Weighted cluster bounds for the Hubbard model with correlated hopping on the star lattice at n = 1

Spin-½ electrons move on an infinite two-dimensional lattice with sites A, B, C, D, E and F in each cell. Each cell's bonds, with the far end's cell offset in brackets, are of two types:
  α (in triangles): A–B, A–C, B–C, D–E, D–F, E–F
  β (between triangles): A–D, E–B(1,0), F–C(0,1)
Each site has three bonds.

  H = Σ_bonds [−t T_ij + κ(X_ij + X_ji)] + Σ_sites U d_i,

with T_ij = Σ_σ (c†_iσ c_jσ + h.c.), n_i = n_i↑ + n_i↓, d_i = n_i↑ n_i↓ and X_ij = Σ_σ (c†_iσ c_jσ + h.c.) n_i,−σ. Here t = 1, κ = 0.6 and U = 3. There is n = 1 electron per site, and e is the ground-state energy per site. How well do clusters of 2 to 8 sites bound e from below?

Bounds are rounded outwards (lower ones down, upper ones up), and levels are rounded down unless marked “about”. Unless stated otherwise, gaps and percentages come from the printed numbers.

Single bonds. Sharing each site's terms equally among its bonds writes H − μ Σ n_i, with μ = 2, as a sum of two-site operators h.
  α, 6 per cell: h = −T_12 + 0.6(X_12 + X_21) + (d_1 + d_2) − (2/3)(n_1 + n_2). Its covalent and even ionic singlets form [[−4/3, −0.8], [−0.8, −1/3]]. With N = 0 to 4 electrons the lowest levels are 0, −5/3, −5/6 − 0.1√89 ≥ −1.7768, −1.2 and −2/3.
  β, 3 per cell: the same h as α.
A cell has ⟨Σ n_i⟩ = 6, so e ≥ [6 × (−1.7768) + 3 × (−1.7768) + 2 × 6]/6 = −0.6652.

Upper bounds come from trial states. Uncorrelated sites, filled at random so as to minimize just the on-site terms, have energy 0. A Hartree–Fock state (local spins up to 0.46, hardly any net spin) gives e ≤ −0.1218. Separate strips holding 17/18 of the bonds, in matrix-product states of bond dimension 120, give e ≤ −0.1526. A gap is the distance from a lower bound to −0.1526, relative to the energy 0.1526 gained over the uncorrelated sites.

Anderson's clusters. Averaging a ground state over the lattice's symmetries keeps its energy and gives equivalent terms equal means. All sites are equivalent. So if a cluster operator h has the same total coefficient, for each type of term, as one cell of H − μ Σ n_i, then 6e − 6μ = ⟨h⟩, which is at least the lowest level λ of h over all sectors of particle number and Sᶻ. Each bound has its own best μ, and a cluster's means refer to a mixture of the lowest states of h with the right density. The table gives the lower bound on e when each total is shared equally, and when the shares are optimized. Sites are named by position, so B10 is site B of cell (1,0).
row | sites | shape | bonds | largest sector | equal weights | optimized | gap | seconds
(a) | A00 B00 D00 | path | 1α 1β | 9 | −0.4905 | −0.4139 | 171% | 0.1
(b) | A00 B00 C00 D00 | triangle, one dangling site | 3α 1β | 36 | −0.3098 | −0.2308 | 51% | 0.2
(c) | A00 D00 E00 F00 C01 | triangle, two dangling sites | 3α 2β | 100 | −0.2934 | −0.2154 | 41% | 0.2
(d) | A00 B00 C00 D00 E00 F00 | two triangles | 6α 1β | 400 | −0.3222 | −0.2072 | 36% | 0.6
(e) | A00 D00 E00 F00 C01 B10 | triangle, three dangling sites | 3α 3β | 400 | −0.3423 | −0.2038 | 34% | 0.4
(f) | A00 B00 C00 D00 E00 F00 C01 | two triangles, one dangling site | 6α 2β | 1225 | −0.2559 | −0.1990 | 30% | 4
(g) | A00 B00 C00 D00 E00 F00 C01 B10 | two triangles, two dangling sites | 6α 3β | 4900 | −0.2488 | −0.1912 | 25% | 9
With equal weights (d) and (e) each lose to some smaller cluster. Optimized, (b) with 4 sites beats every equal-weight row. At equal size, optimized (e) beats (d) despite having fewer bonds.

Number the sites as listed, from 1. Row (a) has bonds α 12, β 13. Its optimized weights, at μ = 2.74, round to
  h = −6 T_12 − 3 T_13 + 4.62 X_12 + 2.58 X_21 + 2.27 X_13 + 1.33 X_31 + 12.08 d_1 + 4.96 d_2 + 0.96 d_3 − 12.16 n_1 − 3.42 n_2 − 0.86 n_3.
With 0, 1, 2, … electrons the lowest levels are about 0.00, −15.70, −18.924, −18.923, −18.921, −17.10, −14.88. The proved minimum gives e ≥ [−18.9236 + 2.74 × 6]/6 ≥ −0.4140. A separate certificate, not shown, has less rounded coefficients, and its own minimum over all particle numbers gives −0.4139.

Row (d) has bonds α 12 13 23 45 46 56, β 14. Its optimized weights, at μ = 2.52, round to
  h = −5.03(T_12 + T_13 + T_45 + T_46)/4 − 0.97(T_23 + T_56)/2 − 3 T_14 + 3.46(X_12 + X_13 + X_45 + X_46)/4 + 2.48(X_21 + X_31 + X_54 + X_64)/4 + 1.26(X_23 + X_32 + X_56 + X_65)/4 + 3.6(X_14 + X_41)/2 + 12.85(d_1 + d_4)/2 + 5.15(d_2 + d_3 + d_5 + d_6)/4 − 10.8(n_1 + n_4)/2 − 4.32(n_2 + n_3 + n_5 + n_6)/4.
The levels are about 0.00, −8.84, −13.18, −14.89, −16.26, −16.367, −16.364, −16.346, −16.357, −15.86, −15.42, −13.94, −12.24. The proved minimum gives e ≥ [−16.3671 + 2.52 × 6]/6 ≥ −0.2079. A separate certificate with less rounded coefficients gives −0.2072.

Row (e) has bonds α 23 24 34, β 12 36 45. Its optimized weights, at μ = 2.58, round to
  h = −6(T_23 + T_24 + T_34)/3 − 3(T_12 + T_36 + T_45)/3 + 7.2(X_23 + X_24 + X_32 + X_34 + X_42 + X_43)/6 + 1.16(X_12 + X_54 + X_63)/3 + 2.44(X_21 + X_36 + X_45)/3 + 2.02(d_1 + d_5 + d_6)/3 + 15.98(d_2 + d_3 + d_4)/3 − 1.03(n_1 + n_5 + n_6)/3 − 14.45(n_2 + n_3 + n_4)/3.
The levels are about 0.00, −8.93, −14.46, −15.95, −16.47, −16.700, −16.703, −16.705, −16.42, −16.04, −15.67, −14.31, −12.96. The proved minimum gives e ≥ [−16.7048 + 2.58 × 6]/6 ≥ −0.2042. A separate certificate with less rounded coefficients gives −0.2038.

Row (g) has bonds α 12 13 23 45 46 56, β 14 58 67. In its certificate, at μ = 2.55, h is the sum over rows of the coefficient times the average of the operators.
operators | equal share | mean at equal shares (uncertified) | optimized coefficient, rounded
T_ij on α bonds, total −6:
  T_12, T_13 | 1/3 | 0.19 | −1.35
  T_23 | 1/6 | 0.90 | −0.18
  T_45, T_46 | 1/3 | 0.52 | −3.13
  T_56 | 1/6 | 0.67 | −1.34
T_ij on β bonds, total −3:
  T_14 | 1/3 | 1.17 | −1.82
  T_58, T_67 | 2/3 | 0.94 | −1.18
d_i, total 18:
  d_1 | 1/8 | 0.19 | 3.35
  d_2, d_3 | 1/4 | 0.13 | 1.12
  d_4 | 1/8 | 0.12 | 5.42
  d_5, d_6 | 1/4 | 0.05 | 7.22
  d_7, d_8 | 1/4 | 0.10 | 0.89
X_ij on α bonds, total 7.2:
  X_12, X_13 | 1/6 | −0.003 | 0.93
  X_21, X_31 | 1/6 | −0.11 | 0.69
  X_23, X_32 | 1/6 | 0.33 | 0.22
  X_45, X_46 | 1/6 | 0.14 | 1.93
  X_54, X_64 | 1/6 | 0.11 | 1.79
  X_56, X_65 | 1/6 | 0.23 | 1.64
X_ij on β bonds, total 3.6:
  X_14 | 1/6 | 0.60 | 1.02
  X_41 | 1/6 | 0.56 | 1.21
  X_58, X_67 | 1/3 | 0.36 | 0.92
  X_76, X_85 | 1/3 | 0.51 | 0.45
n_i, total −15.3:
  n_1 | 1/8 | 1.09 | −2.76
  n_2, n_3 | 1/4 | 1.04 | −0.98
  n_4 | 1/8 | 0.95 | −4.69
  n_5, n_6 | 1/4 | 0.89 | −6.39
  n_7, n_8 | 1/4 | 1.05 | −0.48
The levels are about 0.00, −7.27, −11.83, −14.47, −15.59, −16.13, −16.39, −16.451, −16.447, −16.444, −16.415, −16.21, −15.99, −15.65, −15.10, −13.89, −12.60. The proved minimum gives e ≥ [−16.4508 + 2.55 × 6]/6 = −0.1918. A separate certificate with less rounded coefficients gives −0.1912. Equal weights let ⟨T_23⟩ exceed ⟨T_12⟩ by 0.71, and the optimum brings both to about 0.43.

Reweighting (g) gains 0.0576, or 60% of its gap at equal weights. By the unrounded bounds of separate runs, reweighting only X_ij gives 20% of that gain, only T_ij gives 15%, only n_i gives 11% and only d_i gives 11%. Reweighting all but X_ij gives 66%, all but T_ij gives 62%, all but n_i gives 31% and all but d_i gives 34%.

The gap 0.0386 of (g) splits among the terms of H by the difference of their uncertified means:
term | coefficient per site | mean in the bound | in the best trial state | part of the gap
T_ij on α bonds | −1 | 0.4266 | 0.3794 | 0.047
T_ij on β bonds | −0.5 | 0.8602 | 0.7057 | 0.077
d_i | 3 | 0.0840 | 0.0520 | −0.096
X_ij on α bonds | 1.2 | 0.1414 | 0.1735 | 0.039
X_ij on β bonds | 0.6 | 0.4065 | 0.3591 | −0.028

Result: −0.1912 ≤ e ≤ −0.1526, a gap of 25%. The lower bound comes from the separate certificate for row (g). The best mean-field energy found, −0.1218, is too high by 0.0308 to 0.0694.